Lowest level of a quantum-well structure with 350 meV barriers

In this cross-section the outer rectangles reach to infinity. The inner columns are 3 and 3 nm wide, and the inner rows, from the top, 3 and 3 nm high.

  1    2    3    4
  5   [6]  [7]   8
 [9] [10] [11] [12]
 13  [14]  15   16

Brackets mark the well material, with V = 0 and effective mass m = 0.067. Elsewhere V = 350 meV and m = 0.1. Bound the lowest level E of −∇·c∇ + V in the plane, where c = (38.1/m) meV·nm², and its binding energy below the continuum of the quantum wells. Where is the coarse lower bound's slack?

Bounds, including those on the binding energy, are rounded outwards (lower ones down, upper ones up). Gaps and binding energies come from the printed bounds.

In meV and nm, c = 568.7 in the well and 381.0 outside. Motion along any one column or row costs at least that line's one-dimensional lowest level ε.

line | well widths | ε ≥
column 1, 5, 9, 13 | 3 nm | 147.6
column 2, 6, 10, 14 | unbounded | 0
column 3, 7, 11, 15 | 6 nm | 67.4
column 4, 8, 12, 16 | 3 nm | 147.6
row 1, 2, 3, 4 | no well | 350
row 5, 6, 7, 8 | 6 nm | 67.4
row 9, 10, 11, 12 | unbounded | 0
row 13, 14, 15, 16 | 3 nm | 147.6

The outermost lines put the continuum's edge between 147.602 and 147.603. With ε as the potential along the other axis, and the smaller c throughout, the adiabatic bound is E ≥ 67.3 by columns and 70.7 by rows. Hard walls around a 6×6 nm rectangle give E ≤ 568.7×π²/18 ≤ 311.9, too high to show binding.

Hersch's method gives each shared border its own number p, and adds p∫ψ² over that border to the energy on one side and −p∫ψ² on the other, which changes nothing in total. Each rectangle then separates into intervals with these Robin coefficients at their ends (c∂ψ/∂n + pψ = 0), and E is at least the lowest rectangle's level. The table gives each interval's two coefficients and its ground state, with rounded constants and coordinates measured within the rectangle, and adds up the exact levels, each rounded down.

rectangle | x ends: ground state | y ends: ground state | level ≥
1 | (open, −235): exp(0.617x) | (−200, open): exp(−0.525y) | 350 − 145.0 − 105.0 = 100.0
2 | (235, 5): sin(0.360x + 0.53) | (−340, open): exp(−0.892y) | 350 + 49.3 − 303.5 = 95.8
3 | (−5, 235): sin(0.342(3−x) + 0.51) | (−335, open): exp(−0.879y) | 350 + 44.5 − 294.6 = 99.9
4 | (−235, open): exp(−0.617x) | (−200, open): exp(−0.525y) | 350 − 145.0 − 105.0 = 100.0
5 | (open, −205): exp(0.538x) | (−230, 200): cosh(0.606(3−y) + 1.3) | 350 − 110.4 − 139.9 = 99.7
6 | (205, 10): cos(0.307x − 0.86) | (−50, 340): sin(0.277(3−y) + 0.43) | 53.7 + 43.4 = 97.1
7 | (−10, 235): cos(0.296x + 0.059) | (−45, 335): sin(0.283(3−y) + 0.45) | 49.9 + 45.6 = 95.5
8 | (−235, open): exp(−0.617x) | (−200, 200): exp(−0.525y) | 350 − 145.0 − 105.0 = 100.0
9 | (open, −125): exp(0.220x) | (215, 230): cos(0.466y − 0.68) | −27.5 + 123.3 = 95.8
10 | (125, 30): cos(0.282x − 0.66) | (120, 50): cos(0.300y − 0.61) | 45.2 + 51.0 = 96.2
11 | (−30, 145): cos(0.211x + 0.24) | (220, 45): cos(0.352y − 0.83) | 25.4 + 70.2 = 95.6
12 | (−145, open): exp(−0.255x) | (305, 200): cos(0.487y − 0.83) | −37.0 + 134.6 = 97.6
13 | (open, −225): exp(0.591x) | (open, −215): exp(0.564y) | 350 − 132.9 − 121.4 = 95.7
14 | (225, 210): cos(0.461x − 0.71) | (open, −120): exp(0.211y) | 121.0 − 25.4 = 95.6
15 | (−210, 60): cosh(0.572(3−x) + 0.28) | (open, −220): exp(0.577y) | 350 − 124.6 − 127.1 = 98.3
16 | (−60, open): exp(−0.157x) | (open, −305): exp(0.801y) | 350 − 9.5 − 244.2 = 96.3

Hence E ≥ 95.5, set by rectangle 7. Subdividing tightens this. Each row below uses the optimal p on its grid for the lower bound, and Rayleigh–Ritz with piecewise biquadratic functions for the upper one. Those end in exponential tails.

parts per inner side | per open side | numbers p | lower | upper | gap/binding | time
1 | 1 | 24 | 96.4 | 107.0 | 22% | 8 ms
2 | 2 | 112 | 98.8 | 100.2 | 2.9% | 20 ms
4 | 4 | 480 | 99.47 | 99.82 | 0.73% | 60 ms
8 | 8 | 1984 | 99.689 | 99.776 | 0.18% | 0.3 s
16 | 17 | 8580 | 99.749 | 99.771 | 0.046% | 1.8 s

It binds by 47.831 to 47.854 meV (the table divides by the first), where the adiabatic bound allows 77.0 and the certificate 52.2.

With undivided rectangles, the best p makes all 16 levels equal, and their Lagrange multipliers act as probabilities. On the best trial state the 16 inequalities have a total slack of 99.771 − 96.4 ≈ 3.4. The shares, uncertified, are:

rectangle | multiplier | trial probability | slack
10 | 20.4% | 22.0% | 3.9%
11 | 16.4% | 17.1% | 3.7%
6 | 12.4% | 12.9% | 3.4%
7 | 11.5% | 11.8% | 1.4%
14 | 11.9% | 10.0% | 10.9%
9 | 10.9% | 9.3% | 9.0%
12 | 6.0% | 5.6% | 3.5%
15 | 2.6% | 2.9% | 19.8%
13 | 2.3% | 2.2% | 17.1%
5 | 2.0% | 2.2% | 14.3%
8 | 1.4% | 1.6% | 10.7%
2 | 0.7% | 0.8% | 0.2%
3 | 0.7% | 0.7% | 0.1%
16 | 0.7% | 0.7% | 1.2%
the other two together | 0.1% | 0.2% | 0.8%